Matching powers in a factorization for a three-term power-law potential in three dimensions

(a) A particle in three dimensions has H = −∇² + V with V = 4r² + 6r − 9/r (ħ²/2m = 1). E₀ is its lowest energy with angular momentum ℓ = 2. Choose the factorization so as to cancel as much of V as possible. Does it give E₀ exactly?
(b) As in (a), with V = 4r² + 12r − 18/r.

Bounds are rounded outwards (lower ones down, upper ones up). Percentages come from the rounded numbers as printed.

(a) Writing ψ = r²Yf(r), with Y a spherical harmonic, makes f a radial function in 7 dimensions, with ∇²f = f″ + 6f′/r and weight r⁶.

For real W(r), integrating ‖f′ + Wf‖² by parts gives H = A†A + U, with A = d/dr + W and U = V + div W − W², where div W = W′ + 6W/r (it is enough to treat f that vanish near r = 0). As A†A ≥ 0, E₀ ≥ inf U, and a number lies under U if the difference can be written with no negative term. Take W = ar + b, and cancel the coefficients in U of
  r²: 4 − a² = 0, take a = 2
  r: 6 − 2ab = 6 − 4b = 0, so b = 3/2

With W = 2r + 3/2,
  div W = 14 + 9/r and W² = 4r² + 6r + 9/4
  U = 47/4
is constant. A annihilates χ = exp(−∫W), and χ = e^(−r² − 3r/2) has finite energy. So E₀ = 47/4 exactly.

For comparison: the state f = e^(−a²r²/2) has ⟨rⁿ⁺²⟩/⟨rⁿ⟩ = (n + 7)/(2a²) and ⟨r⟩ = 16/(5√π·a), and kinetic energy 7a²/2. So ⟨H⟩ = 7a²/2 + 14/a² + 96/(5√π·a) − 48a/(5√π), which has a minimum near a = 1.85, and a = 9/5 gives E₀ ≤ 567/50 + 350/81 + 32/(3√π) − 432/(25√π) < 11.93. That is too high by 1.5% of the kinetic energy (12.2).

(b) Take W = ar + b, and cancel the coefficients in U of
  r²: 4 − a² = 0, take a = 2
  r: 12 − 2ab = 12 − 4b = 0, so b = 3

With W = 2r + 3,
  div W = 14 + 18/r and W² = 4r² + 12r + 9
  U = 5
is constant. A annihilates χ = exp(−∫W), and χ = e^(−r² − 3r) has finite energy. So E₀ = 5 exactly.

For comparison: take f = φ = r e^(−6r), so that f′/φ = 1/r − 6. Averaging over the normalized φ², ⟨rⁿ⁺¹⟩/⟨rⁿ⟩ = (n + 9)/12, so ⟨1/r²⟩ = 18/7, ⟨1/r⟩ = 3/2, ⟨r⟩ = 3/4 and ⟨r²⟩ = 5/8. Then
  kinetic = ⟨36 − 12/r + 1/r²⟩ = 36 − 18 + 18/7 = 144/7
  potential = ⟨4r² + 12r − 18/r⟩ = 5/2 + 9 − 27 = −31/2
and E₀ ≤ 144/7 − 31/2 = 71/14 < 5.072. That is too high by 0.35% of the kinetic energy (20.5).